BHe⁶⁺ at a bond length of 0.5: finding a lower bound with a short, complete proof

An electron moves around two fixed nuclei on the z axis: A, of charge 5, at z = −0.25, and B, of charge 2, at z = 0.25. The boron nucleus is A, not B. The electron's distances are a from A and b from B. E is the ground-state energy. In atomic units, without the constant Coulomb energy between A and B,
  H = −∇²/2 + V, with V = −5/a − 2/b.
A large variational calculation gives a computed E, which guides the searches but is not used in the proofs. The task is to prove a lower bound without a basis set, and to find an upper bound.

The configurations are |a − b| ≤ 0.5 ≤ a + b. Let c = (a² + b² − 0.25)/(2ab), the cosine of the angle between the directions to A and B. The lowest state is unique and has no nodes, so it is a function of a and b. With Δ = ∇²,
  |∇a|² = 1, |∇b|² = 1, ∇a·∇b = c, Δa = 2/a, Δb = 2/b.

The local energy of φ = exp(−S) is
  W = Hφ/φ = V + ΔS/2 − |∇S|²/2.
For any state ψ of this form, integration by parts gives ⟨ψ|H − W|ψ⟩ = ∫|∇ψ − ψ∇φ/φ|²/2 ≥ 0, so E ≥ inf W (Barta's inequality). Here S must be finite inside the region. It may have cusps, but no kink across a surface, which would add a delta function to W. To be checked by hand, the proof must be short, so allow at most 30 terms in the numerator of W minus a constant, as one fraction in a and b. Limits are for ε → 0⁺. Proved bounds are rounded outwards, the window comes from the printed bounds, and its percentage is rounded up.

A beam search adds simple terms to S one at a time, within that limit, with constants sized from the variational calculation. At each step it keeps up to three forms of S, judged by their gap to the computed E and the length of the numerator, and in all it tries about 70. The steps below retrace the start of the winning form, and show in hindsight that all but the last fall short of the final bound. Each new term is compared with others that are picked afterwards, from those that do clearly worse, or from the best few of those that are too long for the search.

Start with S = αa + βb, for which
  W = (α − 5)/a + (β − 2)/b − α²/2 − β²/2 − αβc.
A search over simple configurations finds a few that bound inf W from above.
  At a = 0.5 + ε, b = ε (at B), εW tends to C₁ = β − 2, which must not be negative.
  At a = 0.2, b = 0.7 (on the axis, on the side of A), W is W₁ = −α²/2 − αβ − β²/2 + 5α + 10β/7 − 195/7.
So inf W ≤ W₁ + 25C₁/7 = −α²/2 − αβ − β²/2 + 5α + 5β − 35 = −45/2 − (α + β − 5)²/2. Whatever the coefficients, that is at most −22.5.

Some candidates for a term γf, with all the coefficients optimized (computed):
  f | terms in the numerator | best γ | inf W
  ln(1 + a − b) | 15 | 1.3 | −18.6
  (a − b)²/(0.2 + (a − b)²) | 66 | −0.52 | −19.6
  ln(0.8 − a + b) | 15 | 1.2 | −16.9
  (a − b)⁵ | 48 | no gain (meaning under about 1% of what is left to gain)
The winning form has f = ln(0.8 − a + b), for which Δf = −2/(a(0.8 − a + b)) + 2/(b(0.8 − a + b)) + 2(c − 1)/(0.8 − a + b)², so that S = αa + βb + γ ln(0.8 − a + b).
The winning form has one more term, ln(a + b), which raises inf W to about −16.76 (computed). But no short proof is found beyond this step, so stop here.
This step's optimum has α ≈ 6.01, β ≈ −0.578 and γ ≈ 1.23. To leave room to round the coefficients, aim for E ≥ −16.97. No short proof of that is found, nor of E ≥ −17, so settle for E ≥ −17.2. The best bound proved along the way is E ≥ −16.97, with S = 6a − 3b/5 + 31 ln(0.8 − a + b)/25, but its proof is not short enough to check by hand.

Round the coefficients to fractions one at a time, optimizing the rest again. Repeat with larger denominators, and keep the shortest proof found. With S = 6a − b/2 + 6 ln(0.8 − a + b)/5,
  ∂S/∂a = 6 − 6/(5(0.8 − a + b)) = 6(3 − 5a + 5b)/(4 − 5a + 5b)
  ∂S/∂b = 6/(5(0.8 − a + b)) − 1/2 = (8 + 5a − 5b)/(2(4 − 5a + 5b))
  ΔS = 12/a − 1/b − 12/(5a(0.8 − a + b)) + 12/(5b(0.8 − a + b)) + 12(c − 1)/(5(0.8 − a + b)²)
Multiply W + 17.2 by D = 40ab(4 − 5a + 5b)², which is positive, one part at a time:
  D(V + 17.2) = −1280a − 3200b + 3200a² + 15808ab − 8000b² − 2000a³ − 28520a²b + 35520ab² − 5000b³ + 17200a³b − 34400a²b² + 17200ab³
  DΔS/2 = −150 + 640a + 2880b + 200a² − 9200ab + 9000b² − 500a³ + 7000a²b − 12500ab² + 6000b³
  D|∇S|²/2 = 720ab(3 − 5a + 5b)² + 15(3 − 5a + 5b)(8 + 5a − 5b)(−1 + 4a² + 4b²) + 5ab(8 + 5a − 5b)²
    = −360 + 375a − 375b + 1815a² + 6050ab + 1815b² − 1500a³ − 19700a²b + 19700ab² + 1500b³ − 1500a⁴ + 21125a³b − 39250a²b² + 21125ab³ − 1500b⁴
  N = D(W + 17.2) = 210 − 1015a + 55b + 1585a² + 558ab − 815b² − 1000a³ − 1820a²b + 3320ab² − 500b³ + 1500a⁴ − 3925a³b + 4850a²b² − 3925ab³ + 1500b⁴
Put a = 1/2 − v/2 + w and b = v/2 + w, with 0 ≤ v ≤ 1 and w ≥ 0. Then
  16N = 1080 − 9453v − 666w + 34393v² − 4440vw + 2988w² − 40680v³ − 7400v²w + 19920vw² + 15700v⁴ + 33200v²w²
    Its terms come closest to cancelling near v = 1, w = 0.11, so try simple squares, including some that are small there, and choose among them by linear programming:
    = 11(1 − 4v)²(1 − v)²(186 + v)/2 + 10(1 − 7w)²(5 + 32v + 60v²) + 8v(1 − v³)(56 + 11v) + 7 + 7v/2 + 34w + v² + 40vw + 538w² + 117v³/2 + 1000v²w + 4240vw² + 3800v²w²
In the final forms, every term is a product of squares and of factors that are nonnegative in the allowed ranges, so W ≥ −17.2 everywhere, and E ≥ −17.2.

For an upper bound, try ψ = P exp(−S), with S = α(a + b) and P a polynomial. With the parameters optimized (computed), a constant polynomial gives −14.112. Add up to three more terms, one at a time, for as long as each closes at least 5% of the gap to the computed E and leaves the working short.
For the first of them, 13 candidates are tried. The best, and a few of those that do clearly worse, would give:
  a²: −14.480
  (a − b)³: −15.055
  b³: −16.478
Keep b³.
The other 12 are tried for the next term, and are listed in the same way:
  a³: −16.479
  a⁴: −16.483
  a: −16.486
  b: −16.545
  a²: −16.479
Keep b.
The other 11 are tried for the next term, and are listed in the same way:
  a⁴: −16.553
  (a − b)³: −16.550
  a³: −16.552
  (a − b)⁴: −16.560
  b⁴: −16.576
Keep b⁴.

Take S = 19(a + b)/4 and P = 1 + 12b³ + 4b + 26b⁴. By the variational principle E ≤ ⟨WP² + |∇P|²/2⟩/⟨P²⟩, where ⟨X⟩ is the mean of X with weight exp(−2S). Here
  W = V + ΔS/2 − |∇S|²/2 = −1/(4a) + 11/(4b) − 361(1 + c)/16
  P² = 1 + 8b + 16b² + 24b³ + 148b⁴ + 208b⁵ + 144b⁶ + 624b⁷ + 676b⁸
  |∇P|²/2 = 8 + 144b² + 416b³ + 648b⁴ + 3744b⁵ + 5408b⁶
Put a = 0.25(λ + μ) and b = 0.25(λ − μ). The volume element is proportional to λ² − μ², with μ from −1 to 1 and λ from 1 to ∞. Every integrand is then a polynomial times exp(−kλ), and the integrals Aₙ of λⁿ exp(−kλ) obey Aₙ = A₀ + nAₙ₋₁/k.
With the exact means, ⟨P²⟩ ≈ 21.0414 and ⟨WP² + |∇P|²/2⟩ ≈ −348.761, which proves E ≤ −16.574.

Together, −17.2 ≤ E ≤ −16.574, a window of 0.626. The continuum starts at 0, so the state is bound, and the window is at most 3.8% of its binding energy.